A Peierls distortion of the Hubbard model on the chain at n = 1

Spin-½ electrons move on an infinite one-dimensional lattice with sites A and B in each cell. Each cell's bonds, with the far end's cell offset in brackets, are A–B, B–A(1). Each site has two bonds.

  H = −Σ_bonds t T_ij + Σ_sites (U/2) q_i²,

with T_ij = Σ_σ (c†_iσ c_jσ + h.c.) and q_i = n_i − 1. Here t = 1 and U = 8. There is n = 1 electron per site, and e is the ground-state energy per site. A static distortion multiplies t by 1 + u on A–B, and by 1 − u on B–A(1), at an elastic cost Ku² per site, with |u| ≤ 1. For which K does the minimum of Φ = e(u) + Ku² provably lie at u ≠ 0, and where?

Bounds on e, Φ and |u| are rounded outwards (lower ones down, upper ones up), and the limits on K down. Gaps come from the printed numbers.

Lower bounds come from Anderson's argument. In a symmetry-averaged state equivalent terms have equal means, so one cell of H has the same mean as any cluster operator h with the same total coefficient for each type of term. That mean is at least the lowest level of h over all particle numbers. All sites are equivalent. At u ≠ 0 only the symmetries that keep the distortion count, so some types split. The coefficients are optimized on the sites A0 B0 A1 B1, and then on A0 B0 A1 B1 A2 B2 A3 B3, there with T_ij and S_i·S_j allowed on further pairs (S_i the spin at i), in 12 s a point. Sites are named by position, so B1 is site B of cell 1. Upper bounds are from matrix-product states of bond dimension up to 56. The gap between the two is given relative to the energy 0.3275 that the undistorted trial state gains over uncorrelated sites, filled at random so as to minimize just the on-site terms. These have energy 0.

At u = 0, with sites numbered from 1 as listed, the coefficients on four sites round to
  h = −(T_12 + T_34)/2 − T_23 + 0.35(q_1² + q_4²)/2 + 7.65(q_2² + q_3²)/2.
With 0, 1, 2, … electrons the lowest levels are about 8.00, 3.12, −0.28, −0.53, −0.752, −0.53, −0.28, 3.12, 8.00. The proved minimum gives e ≥ −0.7522/2 = −0.3761.

At u = 0.5, the coefficients on four sites round to
  h = −1.5(T_12 + T_34)/2 − 0.5 T_23 + 0.86(q_1² + q_4²)/2 + 7.14(q_2² + q_3²)/2.
The levels are about 8.00, 3.78, 0.38, −0.36, −1.050, −0.36, 0.38, 3.78, 8.00. The proved minimum gives e ≥ −1.0504/2 = −0.5252.

The table's other lower bounds, including all those on 8 sites, come from separate certificates that are not shown. Unless stated otherwise, what follows uses the better lower bound in each row.
u | lower bound, 4 sites | lower bound, 8 sites | upper bound | gap
0 | −0.3761 | −0.3344 | −0.3275 | 2.1%
0.1 | −0.3838 | −0.3484 | – | –
0.2 | −0.4055 | −0.3796 | −0.3789 | 0.21%
0.3 | −0.4379 | −0.4196 | −0.4192 | 0.12%
0.4 | −0.4784 | −0.4655 | −0.4653 | 0.061%
0.5 | −0.5252 | −0.5164 | −0.5163 | 0.031%
0.6 | −0.5773 | −0.5716 | −0.5715 | 0.031%
0.8 | −0.6948 | −0.6933 | −0.6932 | 0.031%
1 | −0.8285 | −0.8285 | – | –

The lattice distorts if some trial state has Φ below the lower bound at u = 0:
  u = 0.2: (−0.3344 + 0.3789)/0.2² proves it for K < 1.112
  u = 0.3: (−0.3344 + 0.4192)/0.3² proves it for K < 0.942
  u = 0.4: (−0.3344 + 0.4653)/0.4² proves it for K < 0.818
  u = 0.5: (−0.3344 + 0.5163)/0.5² proves it for K < 0.727
  u = 0.6: (−0.3344 + 0.5715)/0.6² proves it for K < 0.658
  u = 0.8: (−0.3344 + 0.6932)/0.8² proves it for K < 0.560
So u ≠ 0 for every K < 1.112. The bound from four sites would reach K < 0.560. If the trial energy at u = 0 were exact, the limit would be 1.285.

A symmetry reverses u, and e is concave in u since H is linear in it. So between grid points e lies above the chords of the lower bounds. At K = 0.89 the best trial state has Φ ≤ −0.3789 + 0.89 × 0.2² ≤ −0.3433.
range of u | slope of the chord | Φ is at least | verdict
0 to 0.1 | −0.14 | −0.3400 | excluded
0.1 to 0.2 | −0.312 | −0.3446 | possible
0.2 to 0.3 | −0.4 | −0.3446 | possible
0.3 to 0.4 | −0.459 | −0.3395 | excluded
0.4 to 0.5 | −0.509 | −0.3231 | excluded
0.5 to 0.6 | −0.552 | −0.2939 | excluded
0.6 to 0.8 | −0.6085 | −0.2512 | excluded
0.8 to 1 | −0.676 | −0.1237 | excluded
Solving for the crossings, and rounding outwards, leaves 0.13 ≤ |u| ≤ 0.27.

At K = 0.61, u = 0.4 gives Φ ≤ −0.3677, which leaves 0.34 ≤ |u| ≤ 0.45. At K = 2, u = 0 gives Φ ≤ −0.3275, which leaves |u| ≤ 0.11. At K = 6, u = 0 gives Φ ≤ −0.3275, which leaves |u| ≤ 0.05.